Quadrupole sum rules for the m = 4 state of planar hydrogen, and the bounds that they give

In atomic units and the continuum, H = −½∇² − 1/r in the plane, and ψ is its nodeless state with m = 4, of energy E = −2/81. The operator W = (x + iy)² raises its angular momentum by 2. Let w be the weights of the normalized Wψ on the levels of H, continuum included, and ω their energies above E, in units of 2|E|. From the sums t_k = Σw/ωᵏ, bound the weight C in the continuum; and the weight w₁ of the lowest line. Bounds are rounded outwards. Widths are taken from the printed bounds; other table entries, intermediate steps and diagnostics use unrounded values.

With s = 2r/9, the reduced radial function of Wψ is g = s^(13/2) e⁻ˢ, with the moments ⟨s⁻²⟩ = 1/39, ⟨s⁻¹⟩ = 2/13, ⟨s⟩ = 7, ⟨s²⟩ = 105/2 and ⟨s³⟩ = 420. In its channel, K = (H − E)/(2|E|) acts as K sʲg = [(j + 2)sʲ⁻¹ − ½j(j + 12)sʲ⁻²]g. Its lowest levels are ω₁ = ½(1 − (9/13)²) = 44/169 and ω₂ = ½(1 − (3/5)²) = 8/25, and the continuum starts at ½. Since Kg = 2g/s, t₋₁ = 4/13 and t₋₂ = 4/39.

Inverse powers stay polynomial (Dalgarno–Lewis). Matching from the top power down gives K⁻¹g = (13/12 + s/3)g, K⁻²g = (39/16 + 3s/4 + s²/12)g and K⁻³g = (221/32 + 17s/8 + 9s²/32 + s³/60)g. So t₁ = 13/12 + 7/3 = 41/12, t₂ = ‖K⁻¹g‖²/‖g‖² = 169/144 + 91/18 + 35/6 = 193/16, and likewise t₃ = 2787/64, t₄ = 122639/768 and t₅ = 606393/1024. All sums to t₁₈ take 32 ms in exact arithmetic. They are moments in u = 1/ω, which lies between 0 and 169/44. Gauss's rule with k free nodes matches 2k moments, and Radau's, with one more node fixed, matches 2k + 1. If a function's next derivative keeps one sign, so does the error of either.

The continuum is u ≤ 2. Under the weights w, u has mean 41/12 and variance 193/16 − (41/12)² = 7/18. By Cantelli, C ≤ (7/18)/(7/18 + (17/12)²) = 56/345 ≈ 0.1624. With k = 2, the rule that has a node at 2 puts the rounded weights 0.1387 at 2.000, 0.5951 at 3.460 and 0.2662 at 4.058 (a node may lie outside the spectrum). Its weight below 2, without and with that node, encloses C (Chebyshev–Markov–Stieltjes). The width is that node's weight.
k | last sum used | lower | upper | width/C
1 | t₂ | 0 | 0.163 | 424%
2 | t₄ | 0 | 0.139 | 362%
3 | t₆ | 0.0065 | 0.0962 | 233%
4 | t₈ | 0.0077 | 0.0921 | 220%
5 | t₁₀ | 0.0144 | 0.0728 | 152%
6 | t₁₂ | 0.0145 | 0.0726 | 151%
The closed-form spectrum gives C = 0.0384400 to six digits (uncertified).

Under the weights w, u has mean 41/12 and variance 193/16 − (41/12)² = 7/18. Cantelli's inequality limits the line at u₁ = 169/44 to w₁ ≤ (7/18)/(7/18 + (14/33)²) = 121/177 ≈ 0.6837. Every other state has u ≤ u₂ = 25/8, where u(u − u₂) ≤ 0. So w₁ ≥ (t₂ − u₂t₁)/(u₁(u₁ − u₂)) = (133/96)/(10647/3872) = 2299/4563 ≈ 0.5038. Higher rungs use the best p(u)² of degree 2k from above, and u(u − u₂)p(u)² from below.
k | last sum used | lower | upper | width/w₁
1 | t₂ | 0.503 | 0.684 | 29%
2 | t₄ | 0.616 | 0.634 | 2.9%
3 | t₆ | 0.6238 | 0.6259 | 0.34%
4 | t₈ | 0.62454 | 0.62476 | 0.035%
5 | t₁₀ | 0.624601 | 0.624623 | 0.0035%
6 | t₁₂ | 0.6246066 | 0.6246085 | 0.00030%
The closed-form spectrum gives w₁ = 0.624607 to six digits (uncertified).